Onsager's bound for 19 line charges in a round harmonic trap

19 classical line charges (or point vortices) move in a plane: 4 of kind A (charge q = 1, stiffness s = 1) and 15 of kind B (charge q = 3, stiffness s = 4). A pair at distance r has the energy −qq′ ln r, and the trap gives each particle qsρ²/2, where ρ is its distance from the centre. Enclose the lowest energy E₀.

Bounds are rounded outwards (lower ones down, upper ones up). Percentage gaps come from the printed bounds.

Onsager's idea is to smear each charge over a disc of radius a. By Newton's theorem that can only lower the repulsions, and it adds the self-energy q²(1/8 − ½ ln a). The result is a charged fluid, whose energy is convex in its density, so it can't lie below the fluid's equilibrium.

The fluid. A layer that encloses the charge y balances at ρ² = y/s, and adds (y/2)(1 − ln(y/s)) per unit charge, whose integral is y²(3/8 − ¼ ln(y/s)). Stiffer kinds lie inside, with empty gaps between them.
kind | y | ρ | energy
B | 0 to 45 | 0 to 3.354 | −465.936
A | 45 to 49 | 6.708 to 7 | −267.942
The total is −733.878.

Smearing also raises a particle's trap energy by (1/4)qsa². The two costs are least at a² = q/s, when the disc has the fluid's density, and then total q²(3/8 − ½ ln a). The table uses the unrounded a.
kind | a | cost each | cost in all
A | 1 | 0.375 | 1.500
B | 0.866 | 4.02228 | 60.334
Subtracting 61.834 gives E₀ ≥ −795.72.

The best of 300 numerical descents gives −795.72 ≤ E₀ ≤ −792.01. Its particles lie at these ρ:
kind | fluid | crystal | 2a | median distance to the nearest particle of any kind
A | 6.71–7.00 | 4 at 6.82 | 2.00 | 4.34
B | 0.00–3.35 | 4 at 1.07, 11 at 2.50–2.68 | 1.73 | 1.43

Overlapping discs account for 5.4% of the gap (uncertified, from unrounded values): 22 BB pairs within 1.73, the closest at 1.42. The rest is the smeared crystal's energy above the fluid's. Relative to Σq² = 139, the gap is 2.7%. Other shapes, each at its best size, do no better:
smearing | lower bound | gap
hollow rings | −802.5 | 7.5%
Gaussian clouds | −798.40 | 4.6%
discs of one radius, 0.869 | −795.75 | 2.7%